Freezing one spin at a time: a lower bound for a seven-site cluster with 10 bonds in the Hubbard model

The seven sites have one orbital each, and the 10 bonds are 1–2–3–4–5–6, 1–3, 1–5, 1–7, 2–5 and 3–6. The Hamiltonian is H = −t Σ hᵢⱼ + U Σ nᵢ↑nᵢ↓, where hᵢⱼ = Σσ (c†ᵢσ cⱼσ + h.c.) hops along a bond. Here t = −1 and U = 2, so energies are in units of |t|.

We bound E₀, the lowest energy of this finite lattice model with four electrons, from below using only 7×7 matrices.

Bounds are rounded outwards (lower ones down, upper ones up), unless marked “about”. Gaps and percentages come from the printed numbers.

The one-electron levels are −2.662, −1.388, 0 (three times), 0.844 and 3.205, so four free electrons close a shell below a gap of 1.388. Minimizing the one-body part and the interaction separately gives about −8.10. From above, the best determinant found gives −6.7774 and a Lanczos vector of spin 0 over 441 determinants gives E₀ ≤ −7.0369, a correlation energy of 0.2595.

Every multiplet has a state with two electrons of each spin. Write H = H↑ + H↓, where H↑ has the up spins' one-body terms and half of the interaction. The down electrons don't move in H↑ (a Falicov–Kimball model), so its minimum is found by freezing them on two sites, raising those by 1, and filling the lowest two levels. H↓ has the same minimum. There are 21 patterns, in 12 symmetry classes, and all were bounded in interval arithmetic in <0.01 s. These are the lowest eight and the highest two. A bond is cut if just one of its ends holds a frozen electron.

frozen on | equivalent patterns | bonds cut | moving electrons there | energy ≥
{4, 6} | 1 | 4 | 0.20 | −3.7977
{4, 7} | 2 | 3 | 0.19 | −3.7705
{3, 4} | 4 | 4 | 0.26 | −3.7162
{3, 7} | 2 | 5 | 0.27 | −3.6772
{2, 4} | 2 | 5 | 0.31 | −3.6332
{3, 5} | 1 | 8 | 0.43 | −3.5720
{2, 3} | 2 | 5 | 0.36 | −3.5594
{2, 7} | 1 | 4 | 0.41 | −3.5328
{1, 3} | 2 | 6 | 0.55 | −3.3765
{1, 2} | 1 | 5 | 0.57 | −3.2962

With {4, 6} frozen, the filled levels are −2.425 and −1.373, and the next is 0.000. Before rounding, the filled levels add up to the table's first energy, so E₀ ≥ 2×(−3.7977) = −7.5954. That closes 47% of the distance from −8.10 to the upper bound and leaves 215% of the correlation energy.

Nothing yet makes the frozen and the moving electrons share one density, as the two spins do at Sᶻ = 0 in any multiplet. Adding Σ wᵢ(nᵢ↑ − nᵢ↓) to H↑ and subtracting it from H↓ leaves H unchanged, and keeps the halves mirror images. A moving electron now pays wᵢ and a frozen one −wᵢ. The table gives mean densities per spin and site for the pattern above, each rounded on its own, and tuned values of w, with w₁ = 0.

equivalent sites | frozen | moving | trial state | w
1 | 0 | 0.55 | 0.46 | 0
2 | 0 | 0.44 | 0.35 | −0.16
3, 5 | 0 | 0.29 | 0.26 | −0.22
4, 6 | 1 | 0.10 | 0.17 | −0.3
7 | 0 | 0.24 | 0.32 | −0.25

lowest patterns now | bonds cut | filled levels' sum ≥ | Σw over the pattern | energy ≥
{1, 2} | 5 | −3.6931 | −0.16 | −3.5331
{2, 3} | 5 | −3.9118 | −0.38 | −3.5318
{1, 4} | 6 | −3.8317 | −0.3 | −3.5317
{1, 3} | 6 | −3.7496 | −0.22 | −3.5296
{4, 7} | 3 | −4.0775 | −0.55 | −3.5275
{3, 4} | 4 | −4.0465 | −0.52 | −3.5265

So E₀ ≥ 2×(−3.5331) = −7.0662, and the gap shrinks by 95%, to 11% of the correlation energy. For other U and electron numbers N the same steps give:

U | N | a lowest pattern at w = 0 | bonds cut | E₀ ≥ | with tuned w | E₀ ≤ (determinant)
−4 | 4 | {1, 2} | 5 | −12.721 | −12.208 | −11.415
0.5 | 4 | {4, 6} | 4 | −7.954 | −7.785 | −7.760
4 | 4 | {4, 6} | 4 | −7.261 | −6.534 | −5.785
8 | 4 | {4, 7} | 3 | −6.945 | −6.061 | −4.779
16 | 4 | {4, 7} | 3 | −6.706 | −5.757 | −4.351
2 | 2 | {7} | 1 | −5.303 | −5.031 | −4.946
2 | 6 | {4, 6, 7} | 5 | −7.275 | −6.696 | −6.049
2 | 8 | {1, 3, 5, 7} | 7 | −5.017 | −4.804 | −4.206
2 | 10 | {1, 3, 4, 5, 7} | 5 | −1.455 | −1.230 | −0.889